An infinite flat honeycomb sheet of HgTe, with a cell of 8.7 bohr and model ions

The sheet has two axes of 8.7 bohr at 120°, and each cell holds Hg at (1/3, 2/3, 0) and Te at (2/3, 1/3, 0), given as two fractions of those axes and a height z in bohr. The atoms are clamped model ions, with Z = 2, r_c = 1 for Hg, and Z = 6, r_c = 1 for Te. They repel as point charges, and attract an electron by −Z[erf(2r/r_c + 2) + erf(2r/r_c − 2)]/2r. Electrons, N = 8 per cell, move in all of three-dimensional space with kinetic energy p²/2 and repulsion 1/r (atomic units). Bound the ground-state energy per cell, e, in the limit of large periodic supercells.

Bounds are rounded outwards (lower ones down, upper ones up). Gaps and percentages come from the printed numbers.

From below. Replace the repulsion by erf(r/s)/r with s = 1.8, which is smaller and has a positive Fourier transform. Its energy then lies above its tangent at any reference charge (Onsager). Neutralize each ion by Gaussian clouds ∝ exp(−r²/w²), with the charges Hg 1.1 (w = 2.7) + 0.9 (w = 2.8); Te 6 (w = 1.9). The electrons become independent, and a cloud of charge q adds q erf(r/√(w² + s²))/r to its ion's potential, which makes it short-ranged:

r | 0.5 | 1 | 2 | 3 | 5
Hg | 0.37 | −0.33 | −0.39 | −0.13 | −0.013
Te | 1.6 | −0.53 | −0.83 | −0.21 | −0.0083

The constants per cell are −N/(s√π) = −2.508 for the electrons' self-energy, −6.807 for the clouds', and 0.447 from the leftover repulsions Σqq′ erfc(d/√(w² + w′² + s²))/d between sites at distance d. They come from these pairs, at unrounded d:

pair | d | number per cell | energy
Hg–Te | 5.023 | 3 | 0.438
Hg–Hg | 8.700 | 3 | 0.006
Te–Te | 8.700 | 3 | 0.002
others | – | – | 0.0007

Neumann walls can only lower the levels, so cut space at a centred slab of thickness 12. Outside it the potential exceeds −0.0045, so nothing there lies below the Fermi level, −0.157. Each screened ion's potential is negative from the walls on, so adding its mirror images lowers the potential inside and makes it periodic. Those bands are certified with 1555 cosine and plane waves, where a Schur complement for the others costs 0.0035, and on 81 k-points, where concavity in k costs 0.011. With both allowances they sum to at least −2.280, and the occupied ones, with all but the farthest waves' part of that complement, are:

band | parity | near k = 0 | sampled range | electrons | energy
1 | even in z | −0.521 | −0.521 to −0.507 | 2 | −1.023
2 | even in z | −0.186 | −0.274 to −0.186 | 2 | −0.508
3 | even in z | −0.186 | −0.226 to −0.186 | 2 | −0.409
4 | odd in z | −0.177 | −0.177 to −0.157 | 2 | −0.328
The energies total −2.268. Concavity, the farthest waves and rounding take off another 0.012.

From above. Take Bloch orbitals that vanish on the walls (1434 waves, periodic parts frozen around each of 25 k-points). Confining the electric field to the slab can only raise its energy (Thomson), which bounds the electrostatics by an Ewald sum over mirror images, whose cores only repel. The freezing damps exchange at separation r by no more than a factor 1 − (r/20)², and what lies beyond is negative and dropped.

trial state | kinetic | ions and Hartree ≤ | exchange ≤ | e ≤ | time
unpolarized | 2.841 | −10.037 | −2.008 | −9.20 | 7 s

The lower bound depends on the clouds as follows, each with its own s. The sums list the three constants in the order above, and gaps are relative to the trial state's exchange energy.

clouds | s | constants + bands | e ≥ | gap to −9.20, over 2.008 | time
points (w = 0) | 2.6 | −1.736 − 8.680 + 0.045 − 1.842 | −12.22 | 150% | 4 s
Hg 2 (w = 2.7); Te 6 (w = 1.9) | 1.8 | −2.508 − 6.815 + 0.429 − 2.257 | −11.16 | 98% | 4 s
Hg 1.1 (w = 2.7) + 0.9 (w = 2.8); Te 6 (w = 1.9) | 1.8 | −2.508 − 6.807 + 0.447 − 2.280 | −11.15 | 97% | 4 s

At fixed clouds, s trades two losses, measured here in the best trial state: the dropped repulsion erfc(r/s)/r, mirror images included, and the energy of the density's fluctuations about its mean.

s | dropped repulsion | fluctuations | constants + bands | e ≥
0.81 | 0.173 | 3.72 | −5.572 − 7.806 + 0.280 − 0.499 | −13.60
1.3 | 0.446 | 1.79 | −3.472 − 7.356 + 0.344 − 1.081 | −11.57
1.8 | 0.842 | 1.01 | −2.508 − 6.807 + 0.447 − 2.280 | −11.15
2.2 | 1.23 | 0.694 | −2.052 − 6.354 + 0.556 − 3.466 | −11.32
2.7 | 1.76 | 0.463 | −1.672 − 5.809 + 0.734 − 5.057 | −11.81

The walls can also be moved in. The spreads are the electrons' uncertified rms z.

slab | potential outside ≥ | e ≥ (Neumann) | spread | e ≤ (Dirichlet) | spread
7 | −0.18 | −11.34 | 1.50 | −8.94 | 1.28
10 | −0.021 | −11.17 | 1.49 | −9.18 | 1.46
12 | −0.0045 | −11.15 | 1.47 | −9.20 | 1.50

So −11.15 ≤ e ≤ −9.20, a gap of 0.244 per electron. Per cell it is 97% of the trial exchange energy and 21% of the upper bound's size. Narrowing the slab to 7 costs 0.19 below and 0.26 above. At s = 1.8 the two losses make up 43.2% and 51.8% of the gap, and the band sum's allowances 0.7%, which leaves 4.3% for the rest.